Onsager's bound for 21 ions in an anisotropic harmonic trap

21 classical point ions move in three dimensions: 15 of kind A (charge q = 1) and 6 of kind B (charge q = 2). A pair at distance r has the energy qq′/r, and the trap gives each particle q(x² + 2y² + 16z²)/2. Enclose the lowest energy E₀.

Bounds are rounded outwards (lower ones down, upper ones up), and the balanced spring constants down. Gaps come from the printed bounds.

Onsager's idea is to smear each charge over a ball of radius a. By Newton's theorem that can only lower the repulsions, and it adds the self-energy 3q²/(5a). The result is a charged fluid, whose energy is convex in its density, so it can't lie below the fluid's equilibrium.

The fluid. A uniform ellipsoid with charge Q = 27 cancels the trap if its semi-axes have the product 3Q/19 = 81/19 and its depolarizing factors are 1/19, 2/19 and 16/19. The semi-axes X, Y, Z = 4.29191, 2.65185, 0.37457 balance spring constants of 0.99999, 1.99997, 15.99997, just below the true ones, which keeps the bound valid. Its energy is 0.9Q² R_F(X², Y², Z²) = 656.1 × 0.428761 ≈ 281.31, with Carlson's elliptic integral.

Smearing also raises a particle's trap energy by (19/10)qa². The two costs are least at a³ = (3/19)q, when the ball has the fluid's density, and then total 0.9q²/a. The table uses the unrounded a.
kind | a | cost each | cost in all
A | 0.5405 | 1.66515 | 24.98
B | 0.681 | 5.28652 | 31.72
Subtracting 56.70 gives E₀ ≥ 224.61.

The best of 300 numerical descents gives 224.61 ≤ E₀ ≤ 229.37. Smearing adds 1.989 to each of its second moments Σqx², which the table compares with the fluid's.
axis | fluid's edge | farthest particle | fluid's moment | crystal's | smeared crystal's
x | 4.29 | 3.36 | 99.47 | 90.34 | 92.33
y | 2.65 | 1.85 | 37.97 | 31.29 | 33.28
z | 0.37 | 0.00 | 0.7576 | 0 | 1.989

Overlapping balls account for under 0.1% of the gap (uncertified, from unrounded values): 3 AA pairs within 1.08, the closest at 0.99 (under 0.1%); 4 AB pairs within 1.22, the closest at 1.19 (under 0.1%) and 3 BB pairs within 1.36, the closest at 1.31 (under 0.1%). The rest is the smeared crystal's energy above the fluid's. Relative to the correlation energy, 51.94, by which the crystal undercuts the 281.31 of the fluid, the gap is 9.2%. Other shapes, each at its best size, do no better:
smearing | lower bound | gap
hollow spheres | 221.78 | 15%
Gaussian clouds | 222.69 | 13%
balls of one radius, 0.611 | 223.86 | 11%

By the virial theorem the trap holds a third of E₀, so in any ground state its energy is between 74.87 and 76.46.